Slowest relaxation of a stirred mixture of 3 species

N particles react by
A + B ⇌ 2B, k = 3 forward, 1 back
A + C ⇌ B + C, k = 3 forward, 1 back
at rates k·nn′/N, or k·n(n − 1)/N for like reactants. Bound the master equation's least nonzero decay rate Δ, over all compositions, as N → ∞.

All bounds are rounded outwards (lower ones down, upper ones up). The percentage width comes from the printed bounds.

Write dp/dt = −Hp/N. Detailed balance holds at A:B:C = 1:3:1, so H is similar to a sum of positive terms hᵢⱼ, one for each pair of particles. It conserves n(C). Two particles: H = [[3,−2], [−3,2]] on AB,BB; H = [[3,−1], [−3,1]] on AC,BC; and H = 0 on any other pair. So a pair term has norm 5.

Upper bounds. The fractions obey a′ = −3ab − 3ac + b² + bc, b′ = 3ab + 3ac − b² − bc, c′ = 0. Near an equilibrium, linear observables are eigenfunctions up to an error of order 1/√N, so each nonzero eigenvalue x of the linearized dynamics is at least Δ. Among the species present, its matrix is minus the Jacobian. For absent species it is instead minus the rate matrix of one such particle in that background, which counts as lost when a reaction leaves two of them. A search for equilibria with low x gave these examples. By composition A:B:C,
1:0:0 has [[0,0,0], [0,3,0], [0,0,3]], x(x − 3)² = 0, so Δ ≤ 3.
0:0:1 has [[3,−1,0], [−3,1,0], [0,0,0]], x²(x − 4) = 0, so Δ ≤ 4.
1:3:0 has [[9,−3,0], [−9,3,0], [0,0,0]]/4, x²(x − 3) = 0, so Δ ≤ 3.
6:18:1 has [[57,−19,0], [−57,19,0], [0,0,0]]/25, x²(25x − 76) = 0, so Δ ≤ 76/25.
1:3:1 has [[12,−4,0], [−12,4,0], [0,0,0]]/5, x²(5x − 16) = 0, so Δ ≤ 16/5.
1:3:2 has [[15,−5,0], [−15,5,0], [0,0,0]]/6, x²(3x − 10) = 0, so Δ ≤ 10/3.

Lower bounds. H² sums products of pair terms that coincide (≥ 0), share one particle (T) or are disjoint (R ≥ 0). If T + tR ≥ κH for n particles and some fixed t, averaging over the n-subsets of N particles gives T + tR(n − 3)/(N − 3) ≥ κH(N − 2)/(n − 2). For large N the left side is at most H², so Δ ≥ κ/(n − 2). For n = 3, κ is the least generalized eigenvalue away from the zero mode. On the classes of connected states on which H acts:
AAB,ABB,BBB: H = [[6,−2,0], [−6,8,−6], [0,−6,6]], T = [[18,−18,12], [−54,72,−54], [36,−54,42]], (κ − 1)(κ − 9) = 0, κ = 1
AAC,ABC,BBC: H = [[6,−1,0], [−6,7,−4], [0,−6,4]], T = [[18,−9,4], [−54,48,−26], [36,−39,22]], (2κ − 3)(κ − 7) = 0, κ = 3/2
ACC,BCC: H = [[6,−2], [−6,2]], T = [[24,−8], [−24,8]], κ = 4
So Δ ≥ 1.
For n = 4, t = 1, κ is the least generalized eigenvalue away from the zero mode. On the classes of connected states on which H acts:
AAAB,AABB,ABBB,BBBB: H = [[9,−2,0,0], [−9,14,−6,0], [0,−12,15,−12], [0,0,−9,12]], T + R = [[54,−36,12,0], [−162,216,−144,72], [108,−288,330,−264], [0,108,−198,192]], (κ − 10)(κ² − 25κ + 54) = 0, κ = (25 − √409)/2
AAAC,AABC,ABBC,BBBC: H = [[9,−1,0,0], [−9,13,−4,0], [0,−12,13,−9], [0,0,−9,9]], T + R = [[54,−18,4,0], [−162,168,−86,36], [108,−258,238,−156], [0,108,−156,120]], 6κ³ − 185κ² + 1526κ − 3264 = 0, κ = 3.355
AACC,ABCC,BBCC: H = [[12,−2,0], [−12,11,−6], [0,−9,6]], T + R = [[120,−38,12], [−228,152,−76], [108,−114,64]], 3κ² − 62κ + 266 = 0, κ = (31 − √163)/3
ACCC,BCCC: H = [[9,−3], [−9,3]], T + R = [[72,−24], [−72,24]], κ = 8
So Δ ≥ 1.19.

Lower bounds on Δ as n grows. Knabe's version uses only the n-particle gap ε and the pair term's norm, and the other columns are κ/(n − 2):
n | largest matrix | gap ε of H ≥ | Knabe (ε − 5)/(n − 2) | t = 0 | t = 1 | t = 100 | seconds
3 | 3 | 5.627 | 0.627 | 1 | 1 | 1 | 0.03
4 | 4 | 7.388 | 1.194 | 1 | 1.194 | 1.77 | 0.03
5 | 5 | 9.151 | 1.38 | 1 | 1.38 | 2.30 | 0.04
7 | 7 | 13.71 | 1.742 | 1 | 1.743 | 2.80 | 0.05
10 | 10 | 22.61 | 2.20 | 1 | 2.20 | 2.969 | 0.07
15 | 15 | 39.09 | 2.62 | 1 | 2.62 | 2.9957 | 0.1
25 | 25 | 69.72 | 2.81 | 1 | 2.81 | 2.9981 | 0.2

So 2.9981 ≤ Δ ≤ 3, a width of 0.063% of the upper bound. A worst state (uncertified) at n = 25, t = 100 has mean composition 61:39:≈0%, against 25:75:0% for the nearest tied best equilibrium above.